Li₄He¹³⁺ as a regular pentagon: a lower bound from the local energy, built term by term

An electron moves around these fixed nuclei, with positions (x, y, z) in bohr:
  1: charge 2 at (0.396, 0, 0)
  2: charge 3 at (0.161, 0.324, 0)
  3: charge 3 at (−0.219, 0.2, 0)
  4: charge 3 at (−0.219, −0.2, 0)
  5: charge 3 at (0.161, −0.324, 0)
E is the ground-state energy. In atomic units, without the constant repulsion between the nuclei, H = −∇²/2 + V, where V is the sum over the nuclei of −(charge)/(distance from the nucleus). Write Δ for ∇².
A variational calculation with many Gaussians gives E ≈ −29.61 (computed). The task is to prove a lower bound without a basis set.

Terms that are alike share a coefficient, and are written as sums:
  Σ is over all the nuclei
  Σ_A is over nucleus 1
  Σ_B is over nuclei 2 and 5
  Σ_C is over nuclei 3 and 4
  Σ_K is over the pairs (1, 2) and (1, 5), 0.40 apart
  Σ_L is over the pairs (2, 3) and (5, 4), 0.40 apart
  Σ_M is over the pair (3, 4), 0.40 apart
Inside a sum, a is the electron's distance from the first nucleus and b from the second. So |∇a| = 1 and Δa = 2/a, and c = ∇a·∇b is the cosine of the angle between the directions to the two nuclei. Also r² = x² + y² + z².

The local energy of φ = exp(−S) is
  W = Hφ/φ = V + ΔS/2 − |∇S|²/2.
For any state ψ, integration by parts gives ⟨ψ|H − W|ψ⟩ = ∫|∇ψ − ψ∇φ/φ|²/2 ≥ 0, so E ≥ inf W (Barta's inequality). Here S must be finite inside the region. It may have cusps, but no kink across a surface, which would add a delta function to W. W is concave in the coefficients of S, so optimizing them is a convex problem with one constraint for each configuration, and only a few constraints are active. Adding a multiple of f to S changes W at the rate Δf/2 − ∇S·∇f. It can raise the best bound by at most its coefficient times the sum of these rates, weighted by the active constraints' Lagrange multipliers. Limits are for ε → 0⁺. Where W diverges, the constraint is that its leading coefficient is not negative, and the rates are those of that coefficient. The rates use the printed coefficients. Multipliers and optimized values are only computed. The multipliers add up to 1, apart from those where W diverges, and negligible ones are left out. “Proved” means that W ≥ the bound was verified for all configurations by interval arithmetic on boxes, with 1/r as a coordinate far away, and with each pole bounded through its coefficient. Proved bounds are rounded down, and the gaps and their percentages come from the bounds and E as printed.

Start with S = α Σ_A(a) + β Σ_B(a) + γ Σ_C(a), a product of orbitals on all the nuclei. W's poles at the nuclei must not be negative, so α ≥ 2, β ≥ 3 and γ ≥ 3. But far away all the ∇a are parallel, so |∇S|² tends to at least 196, and the best bound is only −98. S needs each cusp only near its own nucleus.

Each new term comes from a scan of simple ones, with additive constants sized from the variational calculation. Every candidate in turn is added, with all the coefficients roughly optimized, and one is picked by how close its bound comes to the computed E, with a penalty for a long formula. The other candidates shown are sampled afterwards, favouring those that gain, but leaving out any that beat it or nearly tie. Pairs of the candidates shown are tried too, though some may be skipped. A pair is kept only if it looks clearly better than those tried that include the term picked and have no tiny coefficient. The search also tries dropping a term that it added earlier, or changing any additive constant in it. These tries are reported only when they are adopted.

Round 1. About 290 candidates are tried for a term δf, including these:
  f = Σ_L((a − b)⁴), Δf = Σ_L(8(a − b)³/a − 8(a − b)³/b + 24(1 − c)(a − b)²).
  f = ln(Σ(1/(0.5 + a²))), for which, with m for the sum, ∇m = Σ((−2a/(0.5 + a²)²)∇a), Δm = Σ(8a²/(0.5 + a²)³ − 6/(0.5 + a²)²) and Δf = Δm/m − |∇m|²/m².
  f = 1/Σ(a), for which, with m for the sum, ∇m = Σ((1)∇a), Δm = Σ(2/a) and Δf = 2|∇m|²/m³ − Δm/m².
  f = Σ_L(b/(0.3 + a)), Δf = Σ_L(2/(b(0.3 + a)) − 2b/(a(0.3 + a)²) − 2c/(0.3 + a)² + 2b/(0.3 + a)³).
  f = Σ_L(a/(a + b)), Δf = Σ_L(2/(a(a + b)) − 2(2 + c)/(a + b)² − 2a/(b(a + b)²) + 4a(1 + c)/(a + b)³).
  f = ln(0.5 Σ_A(exp(−3a)) + Σ_B(exp(−3a)) + Σ_C(exp(−3a))).
  f = x²y²/(0.03 + r²)², Δf = 2x²/(0.03 + r²)² + 2y²/(0.03 + r²)² − 44x²y²/(0.03 + r²)³ + 24r²x²y²/(0.03 + r²)⁴.
With all the coefficients optimized again:
  f | best δ | bound
  Σ_L((a − b)⁴) | −6.5 | −53.1
  ln(Σ(1/(0.5 + a²))) | no gain (meaning under about 1% of what is left to gain)
  1/Σ(a) | −2.2 | −74.2
  Σ_L(b/(0.3 + a)) | −1.4 | −51.4
  Σ_L(a/(a + b)) | no gain
  ln(0.5 Σ_A(exp(−3a)) + Σ_B(exp(−3a)) + Σ_C(exp(−3a))) | −1.7 | −30.4
  x²y²/(0.03 + r²)² | no gain
Keep ln(0.5 Σ_A(exp(−3a)) + Σ_B(exp(−3a)) + Σ_C(exp(−3a))), so that S = α Σ_A(a) + β Σ_B(a) + γ Σ_C(a) + δ ln(0.5 Σ_A(exp(−3a)) + Σ_B(exp(−3a)) + Σ_C(exp(−3a))).
With δ = −1.72, γ = 0.35, β = 0.16 and α = 0.25, E ≥ −30.43 is proved, which leaves a gap of 0.82 to the computed E.
At the optimum, the active constraints are:
  (1) (0.04, 0, 0.19), 0.38 from nuclei 3 and 4: multiplier 0.63
  (2) (−0.29, 0.29, 0), 0.11 from nucleus 3: multiplier 0.25
  (3) (0.2, 0.41, 0), 0.094 from nucleus 2: multiplier 0.09
  (4) (0.49, 0, 0), 0.094 from nucleus 1: multiplier 0.03

Round 2. About 220 candidates are tried for a term ηf, including these:
  f = ln(Σ(1/(0.5 + a))), for which, with m for the sum, ∇m = Σ((−1/(0.5 + a)²)∇a), Δm = Σ(2/(0.5 + a)³ − 2/(a(0.5 + a)²)) and Δf = Δm/m − |∇m|²/m².
  f = √(0.3 + r²), Δf = 3/√(0.3 + r²) − r²/((0.3 + r²)√(0.3 + r²)).
  f = Σ_L((a − b)²/(a + b)²), Δf = Σ_L(4(a − b)/(a(a + b)²) − 4(a − b)/(b(a + b)²) + 4(1 − c)/(a + b)² − 4(a − b)²/(a(a + b)³) − 4(a − b)²/(b(a + b)³) + 12(1 + c)(a − b)²/(a + b)⁴).
  f = y²/√(0.03 + r²), Δf = −7y²/((0.03 + r²)√(0.03 + r²)) + 3r²y²/((0.03 + r²)²√(0.03 + r²)) + 2/√(0.03 + r²).
  f = Σ_M(1/(0.1 + ab)), Δf = Σ_M(−2a/(b(0.1 + ab)²) − 2b/(a(0.1 + ab)²) − 2c/(0.1 + ab)² + 2a²/(0.1 + ab)³ + 2b²/(0.1 + ab)³ + 4abc/(0.1 + ab)³).
One more from the sample is left out, because its weighted sum of rates is unreliable.
With all the coefficients optimized again:
  f | rates at (1), (2), (3), (4) | weighted sum | best η | bound
  ln(Σ(1/(0.5 + a))) | −0.053, 1.2, 0.25, 0.0082 | 0.29 | 0.80 | −30.21
  √(0.3 + r²) | 1.4, −1.5, −1.9, −2.0 | 0.28 | 2.0 | −30.02
  Σ_L((a − b)²/(a + b)²) | 3.6, 2.1, −4.3, 0.51 | 2.4 | 0.016 | −30.38
  y²/√(0.03 + r²) | 3.8, −3.0, −6.1, 1.9 | 1.2 | 0.063 | −30.36
  Σ_M(1/(0.1 + ab)) | 13, 8.9, 31, 20 | 14 | 0.0060 | −30.36
Keep √(0.3 + r²), so that S = α Σ_A(a) + β Σ_B(a) + γ Σ_C(a) + δ ln(0.5 Σ_A(exp(−3a)) + Σ_B(exp(−3a)) + Σ_C(exp(−3a))) + η√(0.3 + r²).
With η = 2, δ = −2, γ = −0.16, β = −0.36 and α = 0.1, E ≥ −30.05 is proved, which leaves a gap of 0.44.
At the optimum, the active constraints are:
  (1) (0.01, 0.12, 0), 0.24 from nucleus 3: multiplier 0.443
  (2) (−0.25, 0.33, 0), 0.13 from nucleus 3: multiplier 0.33
  (3) (0.59, 0, 0), 0.19 from nucleus 1: multiplier 0.22
  (4) (0.19, 0.43, 0), 0.11 from nucleus 2: multiplier 0.007

Round 3. About 220 candidates are tried for a term ζf, including these:
  f = Σ_M(1/(a² + b²)), Δf = Σ_M(−12/(a² + b²)² + 8a²/(a² + b²)³ + 8b²/(a² + b²)³ + 16abc/(a² + b²)³).
  f = Σ_M(ln(0.3 + (a − b)²)), Δf = Σ_M(4(a − b)/(a(0.3 + (a − b)²)) − 4(a − b)/(b(0.3 + (a − b)²)) + 4(1 − c)/(0.3 + (a − b)²) + 8(a − b)²(c − 1)/(0.3 + (a − b)²)²).
  f = Σ_C(1/(0.3 + a²)), Δf = Σ_C(8a²/(0.3 + a²)³ − 6/(0.3 + a²)²).
  f = Σ_K((a − b)⁴), Δf = Σ_K(8(a − b)³/a − 8(a − b)³/b + 24(1 − c)(a − b)²).
With all the coefficients optimized again:
  f | rates at (1), (2), (3), (4) | weighted sum | best ζ | bound
  Σ_M(1/(a² + b²)) | −8.2, 73, 11, 23 | 23 | 0.00058 | −30.01
  Σ_M(ln(0.3 + (a − b)²)) | 2.2, −9.1, 0.77, −2.7 | −1.9 | −0.012 | −30.01
  Σ_C(1/(0.3 + a²)) | −23, −1.1, 19, 22 | −6.2 | −0.028 | −29.88
  Σ_K((a − b)⁴) | 0.18, −0.23, −0.099, −0.73 | −0.023 | no gain
Keep Σ_C(1/(0.3 + a²)), so that S = α Σ_A(a) + β Σ_B(a) + γ Σ_C(a) + δ ln(0.5 Σ_A(exp(−3a)) + Σ_B(exp(−3a)) + Σ_C(exp(−3a))) + η√(0.3 + r²) + ζ Σ_C(1/(0.3 + a²)).
With ζ = −0.03, η = 2.5, δ = −2.06, γ = −0.385, β = −0.46 and α = 0.035, E ≥ −29.89 is proved, which leaves a gap of 0.28.
At the optimum, the active constraints are:
  (1) (0.11, 0.06, 0), 0.27 from nucleus 2: multiplier 0.4
  (2) (−0.37, 0.41, 0), 0.26 from nucleus 3: multiplier 0.28
  (3) (−0.21, 0.3, 0), 0.10 from nucleus 3: multiplier 0.18
  (4) (−0.02, 0.19, 0), 0.20 from nucleus 3: multiplier 0.06
  (5) (0.17, 0.47, 0), 0.15 from nucleus 2: multiplier 0.05
  (6) (0.59, 0, 0), 0.19 from nucleus 1: multiplier 0.03

Round 4. About 210 candidates are tried for a term κf, including these:
  f = x²/√(0.03 + r²), Δf = −7x²/((0.03 + r²)√(0.03 + r²)) + 3r²x²/((0.03 + r²)²√(0.03 + r²)) + 2/√(0.03 + r²).
  f = 1/Σ(a).
  f = Σ_K(ab/(0.1 + a + b)), Δf = Σ_K(2a/(b(0.1 + a + b)) + 2b/(a(0.1 + a + b)) + 2c/(0.1 + a + b) − 2a(2 + c)/(0.1 + a + b)² − 2b(2 + c)/(0.1 + a + b)² + 4ab(1 + c)/(0.1 + a + b)³).
  f = ln(Σ(exp(−6a))), for which, with m for the sum, ∇m = Σ((−6 exp(−6a))∇a), Δm = Σ((36 − 12/a) exp(−6a)) and Δf = Δm/m − |∇m|²/m².
  f = x/√(0.1 + r²), Δf = 3r²x/((0.1 + r²)²√(0.1 + r²)) − 5x/((0.1 + r²)√(0.1 + r²)).
  f = Σ_K((a − b)²), Δf = Σ_K(12 − 4a/b − 4b/a − 4c).
With all the coefficients optimized again:
  f | rates at (1), (2), (3), (4), (5), (6) | weighted sum | best κ | bound
  x²/√(0.03 + r²) | 0.14, −2.7, 0.33, 3.9, 1.1, −7.8 | −0.59 | −0.013 | −29.881
  1/Σ(a) | −4.8, 2.5, 1.5, −3.7, 2.7, 2.7 | −0.96 | −0.022 | −29.865
  Σ_K(ab/(0.1 + a + b)) | 2.7, −4.3, −1.3, 2.7, −1.7, −1.9 | −0.34 | −0.13 | −29.854
  ln(Σ(exp(−6a))) | −1.6, 17, −18, −7.2, 0.90, 9.9 | 0.79 | 0.031 | −29.880
  x/√(0.1 + r²) | −8.9, 3.6, 3.4, −0.070, −1.1, −4.6 | −2.1 | −0.086 | −29.817
  Σ_K((a − b)²) | 3.1, −0.84, −1.6, −0.034, −3.3, −2.0 | 0.49 | 0.057 | −29.870
Keep x/√(0.1 + r²), so that S = α Σ_A(a) + β Σ_B(a) + γ Σ_C(a) + δ ln(0.5 Σ_A(exp(−3a)) + Σ_B(exp(−3a)) + Σ_C(exp(−3a))) + η√(0.3 + r²) + ζ Σ_C(1/(0.3 + a²)) + κx/√(0.1 + r²).
With κ = −0.09, ζ = −0.045, η = 2.4, δ = −2.04, γ = −0.35, β = −0.444 and α = −0.087, E ≥ −29.83 is proved, which leaves a gap of 0.22.
At the optimum, the active constraints with the largest multipliers are:
  (1) (−0.03, 0.18, 0), 0.19 from nucleus 3: multiplier 0.31
  (2) (0.28, 0, 0.18), 0.21 from nucleus 1: multiplier 0.26
  (3) (−0.43, 0.32, 0), 0.24 from nucleus 3: multiplier 0.23
  (4) (0.14, 0.45, 0), 0.13 from nucleus 2: multiplier 0.11

Round 5. About 210 candidates are tried for a term νf, including these:
  f = ln(Σ(1/(0.2 + a)²)), for which, with m for the sum, ∇m = Σ((−2/(0.2 + a)³)∇a), Δm = Σ(6/(0.2 + a)⁴ − 4/(a(0.2 + a)³)) and Δf = Δm/m − |∇m|²/m².
  f = Σ_L(ab/(0.1 + a + b)), Δf = Σ_L(2a/(b(0.1 + a + b)) + 2b/(a(0.1 + a + b)) + 2c/(0.1 + a + b) − 2a(2 + c)/(0.1 + a + b)² − 2b(2 + c)/(0.1 + a + b)² + 4ab(1 + c)/(0.1 + a + b)³).
  f = Σ_C(a²/(0.3 + a)), Δf = Σ_C(6/(0.3 + a) − 6a/(0.3 + a)² + 2a²/(0.3 + a)³).
  f = Σ_C(a²/(1 + a)), Δf = Σ_C(6/(1 + a) − 6a/(1 + a)² + 2a²/(1 + a)³).
With all the coefficients optimized again:
  f | best ν | bound
  ln(Σ(1/(0.2 + a)²)) | 0.013 | −29.797
  Σ_L(ab/(0.1 + a + b)) | −0.11 | −29.787
  Σ_C(a²/(0.3 + a)) | 0.038 | −29.814
  Σ_C(a²/(1 + a)) | 0.040 | −29.815
Keep Σ_L(ab/(0.1 + a + b)), so that S = α Σ_A(a) + β Σ_B(a) + γ Σ_C(a) + δ ln(0.5 Σ_A(exp(−3a)) + Σ_B(exp(−3a)) + Σ_C(exp(−3a))) + η√(0.3 + r²) + ζ Σ_C(1/(0.3 + a²)) + κx/√(0.1 + r²) + ν Σ_L(ab/(0.1 + a + b)).
With ν = −0.1, κ = −0.05, ζ = −0.032, η = 2.6, δ = −2.09, γ = −0.365, β = −0.49 and α = −0.048, E ≥ −29.795 is proved, which leaves a gap of 0.19.

Round 6. About 190 candidates are tried for a term τf, including these:
  f = z²/(0.1 + r²)², Δf = 2/(0.1 + r²)² − 28z²/(0.1 + r²)³ + 24r²z²/(0.1 + r²)⁴.
  f = 1/(0.1 + r²), Δf = 8r²/(0.1 + r²)³ − 6/(0.1 + r²)².
  f = Σ_L(b/(0.1 + a)), Δf = Σ_L(2/(b(0.1 + a)) − 2b/(a(0.1 + a)²) − 2c/(0.1 + a)² + 2b/(0.1 + a)³).
  f = Σ_A(a²/(0.3 + a)), Δf = Σ_A(6/(0.3 + a) − 6a/(0.3 + a)² + 2a²/(0.3 + a)³).
With all the coefficients optimized again:
  f | best τ | bound
  z²/(0.1 + r²)² | 0.0010 | −29.764
  1/(0.1 + r²) | −0.0015 | −29.751
  Σ_L(b/(0.1 + a)) | 0.0011 | −29.784
  Σ_A(a²/(0.3 + a)) | no gain
Keep 1/(0.1 + r²), so that S = α Σ_A(a) + β Σ_B(a) + γ Σ_C(a) + δ ln(0.5 Σ_A(exp(−3a)) + Σ_B(exp(−3a)) + Σ_C(exp(−3a))) + η√(0.3 + r²) + ζ Σ_C(1/(0.3 + a²)) + κx/√(0.1 + r²) + ν Σ_L(ab/(0.1 + a + b)) + τ/(0.1 + r²).
With τ = −0.0015, ν = −0.15, κ = −0.04, ζ = −0.022, η = 2.66, δ = −2.116, γ = −0.366, β = −0.515 and α = −0.024, E ≥ −29.755 is proved, which leaves a gap of 0.15.

In all, S = −0.024 Σ_A(a) − 0.515 Σ_B(a) − 0.366 Σ_C(a) − 2.116 ln(0.5 Σ_A(exp(−3a)) + Σ_B(exp(−3a)) + Σ_C(exp(−3a))) + 2.66√(0.3 + r²) − 0.022 Σ_C(1/(0.3 + a²)) − 0.04x/√(0.1 + r²) − 0.15 Σ_L(ab/(0.1 + a + b)) − 0.0015/(0.1 + r²)
gives E ≥ −29.755. The gap is 0.49% of the binding energy, −E.